Delsarte–Yudin bounds for 36 particles on the sphere S² with the Hertzian repulsion max(0, 1 − r/1.4)^(5/2)

N = 36 classical particles lie on the unit sphere in ℝ³, and r is the chord between two. The energy E sums max(0, 1 − r/1.4)^(5/2) over all 630 pairs, and E₀ is its minimum. Particles may coincide.

Bounds are rounded outwards (lower ones down, upper ones up). Gaps and the slack on the trial come from the printed bounds.

Write max(0, 1 − r/1.4)^(5/2) as f(t), with t = x·y = 1 − r²/2. The zonal polynomials of S² are P₁ = t, P₂ = (3t² − 1)/2, P₃ = (5t³ − 3t)/2, P₄ = (35t⁴ − 30t² + 3)/8, P₅ = (63t⁵ − 70t³ + 15t)/8, … By the addition theorem, each structure factor S_k = 1 + (1/18) Σ_pairs P_k(t) is a sum of squares. For h = Σ c_k P_k,
E = 648 c₀ − 18 h(1) + Σ_pairs (f − h) + 18 Σ_(k≥1) c_k S_k,
so E₀ ≥ 648 c₀ − 18 h(1) if h ≤ f and c₁, c₂, … ≥ 0. Numerically f = 0.0622 + 0.156 P₁ + 0.181 P₂ + 0.148 P₃ + 0.0967 P₄ + 0.0588 P₅ + 0.0407 P₆ + 0.0324 P₇ + 0.0257 P₈ + … No coefficient with 1 ≤ k ≤ 20 is below −10⁻⁵.

Linear programs find h, and interval arithmetic proves h ≤ f. The dual optimum (uncertified) gives a particle w partners at each contact point t, and its first negative S_k shows the least degree worth trying next. Up to degree 1 nothing beats h = 0 noticeably.
degree | t (w) with w ≥ 0.01 | f(t) | lower bound | next S_k ≤ −0.002 (k ≤ 30) | seconds
2 | −1 (8.7), 0.294 (26.3) | 0, 0.009 | 4.2 | S₃ = −18 | 0.05
3 | −0.591 (17.4), 0.529 (17.6) | 0, 0.052 | 16.4 | S₄ = −12 | 0.06
4 | −1 (3.9), −0.315 (17.8), 0.635 (13.3) | 0, 0, 0.095 | 22.75 | S₅ = −12 | 0.03
5 | −0.79 (9.3), −0.144 (8.3), 0.073 (7.7), 0.719 (9.7) | 0, 0, 0.0001, 0.147 | 25.60 | S₆ = −8.0 | 0.04
7 | −0.87 (5.9), −0.379 (11.1), 0.266 (11.2), 0.783 (6.8) | 0, 0, 0.007, 0.204 | 26.261 | S₈ = −5.8 | 0.06
9 | −0.948 (2.5), −0.701 (6.3), −0.271 (8.7), 0.191 (7.1), 0.503 (5.1), 0.811 (5.2) | 0, 0, 0, 0.003, 0.044, 0.236 | 26.5975 | S₁₂ = −2.4 | 0.08
12 | −1 (0.7), …, −0.28 (8.5), 0.18 (7.2), 0.502 (5.3), 0.811 (5.2) | 0, …, 0, 0.002, 0.044, 0.236 | 26.5995 | S₁₅ = −5.9 | 0.05
30 | −1 (0.03), …, 0.342 (4.7), 0.494 (0.84), 0.604 (2.6), 0.816 (4.8) | 0, …, 0.014, 0.042, 0.08, 0.242 | 26.6191 | – | 0.1

The best of 300 descents has, numerically, the point group D2, 9 kinds of site and the Delaunay coordinations 5 (×12), 6 (×24), with t from −0.992 to 0.839. Its S_k start 0, 3.8×10⁻⁵, 6×10⁻⁷, 0.00025, 0.00011, 0.0034, 0.0015, 0.042. Its verified energy gives 26.6191 ≤ E₀ ≤ 26.6449. Random positions average 39.20, so the correlation energy (the amount that the upper bound saves) is 12.56. Relative to the correlation energy, the gap is 179% at degree 2, 82% at 3, 31% at 4, 8.3% at 5, 3.1% at 7, 0.38% at 9, 0.36% at 12 and 0.21% at 30.

A short certificate is exactly
h = 0.059163 + 0.14722 P₁ + 0.16748 P₂ + 0.13037 P₃ + 0.076 P₄ + 0.03668 P₅ + 0.01826 P₆ + 0.01056 P₇ + 0.00523 P₈ + 0.00139 P₉,
with h ≤ f proved on 40 subintervals. It has h(1) = 0.652353 against f(1) = 1, so E₀ ≥ 26.5952. Its slack on the trial is 0.0497. From unrounded values, the S_k supply 15.7% of that, including S₆ (2.2%), S₈ (7.9%) and S₉ (3.9%). The table shares out the rest, assigning the trial's pairs to the nearest local minimum of f − h.
t | P₁, P₂, P₃, P₄, P₅, P₆, P₇, P₈, P₉ | f | h | pairs | share of slack
−0.945 | −0.945, 0.84, −0.692, 0.515, −0.323, 0.129, 0.049, −0.201, 0.314 | 0 | −0.000009 | 56 | 3.4%
−0.701 | −0.701, 0.237, 0.19, −0.411, 0.367, −0.129, −0.147, 0.306, −0.274 | 0 | −0.000006 | 114 | 6.0%
−0.269 | −0.269, −0.391, 0.355, 0.127, −0.345, 0.065, 0.263, −0.19, −0.138 | 0 | −0.000001 | 156 | 20.4%
0.189 | 0.189, −0.446, −0.267, 0.247, 0.297, −0.103, −0.291, −0.013, 0.254 | 0.002450 | 0.002447 | 112 | 19.1%
0.504 | 0.504, −0.119, −0.436, −0.295, 0.081, 0.321, 0.231, −0.062, −0.265 | 0.044736 | 0.044731 | 90 | 12.9%
0.811 | 0.811, 0.487, 0.117, −0.199, −0.384, −0.405, −0.281, −0.073, 0.138 | 0.235563 | 0.235561 | 102 | 22.5%

The same h gives E₀ ≥ 0.0295815N² − 0.3261765N for every N.
N | lower | upper
34 | 23.1062 | 23.1571
35 | 24.8211 | 24.8737
36 | 26.5952 | 26.6449
37 | 28.4285 | 28.4857
38 | 30.3209 | 30.3845